The best order of 6 unequal ions on a ring

6 classical particles move on a circle of radius 1: 3 of kind A (charge q = 2), 2 of kind B (charge q = 3) and 1 of kind C (charge q = 6). A pair at chord distance r adds qq′/r. Find the order in the ground state, and enclose its energy E₀.

Bounds, including the cost of other orders, are rounded outwards (lower ones down, upper ones up), and the closest rival's energy down and its slack up. Percentages come from the printed bounds.

Clusters first. Each pair is best off diametrically opposite, which gives AA 3 × 2, AB 6 × 3, AC 3 × 6, BB 1 × 4.5, BC 2 × 9. So E₀ ≥ 64.5. The sum of a triple's three such pair energies has the minimum (certified as below) AAA 6.928 (×1), AAB 9.206 (×6), AAC 15.816 (×3), ABB 12.079 (×3), ABC 20.409 (×6), BBC 25.733 (×1). Each pair lies in 4 triples, and dividing the total by 4 gives E₀ ≥ 73.50. The 15 clusters of 4, divided by 6, give 80.63. The 6 clusters of 5, divided by 4, give 86.59.

In a fixed cyclic order a pair's angle θ stays between 0 and 2π, and with r = 2 sin(θ/2) its energy has a second derivative of at least (1/8)qq′. Under shifts δ with Σqδ = 0, the pairs' Taylor terms ½ × (1/8)qq′(δ − δ′)² add up to (9/8)Σqδ², as Σq = 18. So trial angles with net torques G (per radian) bound their whole order by E ≥ E_trial − Σ (2/9)G²/q. Take ABABAC at 0, 54.7, 108.3, 162, 216.7, 288.3 degrees. For each later particle, a row gives the distance, the pair energy and the torque on that particle, each calculated from the angles.
A₁ | 0.919, 6.5299, 6.312 | 1.621, 2.46745, 0.891 | 1.975, 3.0374, 0.241 | 1.898, 2.10715, −0.349 | 1.171, 10.24476, −7.089
B₂ | 0.902, 6.65369, 6.586 | 1.611, 5.58721, 2.056 | 1.975, 3.0374, 0.241 | 1.785, 10.08306, −2.547
A₃ | 0.903, 6.64222, 6.56 | 1.622, 2.4659, 0.889 | 2, 6, 0
B₄ | 0.919, 6.5299, 6.312 | 1.784, 10.08751, 2.553
A₅ | 1.17, 10.25715, 7.111
particle | G | slack
A₁ | −0.006 | 4.0×10⁻⁶
B₂ | −0.024 | 4.3×10⁻⁵
A₃ | 0.028 | 8.7×10⁻⁵
B₄ | −0.008 | 4.7×10⁻⁶
A₅ | −0.018 | 3.6×10⁻⁵
C₆ | 0.028 | 2.9×10⁻⁵
The rows' pair energies sum to 24.38666 + 25.36136 + 15.10812 + 16.61741 + 10.25715. The minimum for ABABAC is therefore in [91.73049, 91.73071].

trial for ABABAC | lower | upper | gap/E₀
equal spacing | 86.5 | 93.0 | 7.1%
equilibrium rounded to 5° | 91.24 | 91.81 | 0.62%
equilibrium rounded to 1° | 91.708 | 91.734 | 0.028%
equilibrium rounded to 0.1° | 91.73049 | 91.73071 | 0.00024%
Measured from the final upper bound, the cluster bounds leave 30%, 20%, 12% and 5.6%.

The closest rival, AABBAC, taken at 0, 47.2, 100.8, 162.2, 217.1, 288.9, has the torques 0.009, −0.003, −0.003, 0.002, 0.028, −0.033, so it can't go below its energy less its slack, 91.7409 − 0.0002 = 91.7407. Certifying all 6 orders (up to rotation and reflection) at their equilibria, in interval arithmetic, took under 0.01 s.
rank | order | spacings, each to the nearest degree | E, at least
1 | ABABAC | 55, 54, 54, 55, 72, 72 | 91.73067
2 | AABBAC | 47, 54, 61, 55, 72, 71 | 91.7409
3 | AABABC | 47, 53, 54, 54, 80, 71 | 91.8179
4 | AABACB | 46, 53, 55, 72, 80, 54 | 91.835
5 | AAABBC | 47, 46, 53, 62, 81, 71 | 91.863
6 | AAABCB | 46, 46, 54, 80, 80, 54 | 91.948
The first equilibrium's energy is at most 91.73068. So 91.73067 ≤ E₀ ≤ 91.73068, and the ground state is ABABAC. Any inequivalent order costs at least 0.010 more, about 0.011% of E₀.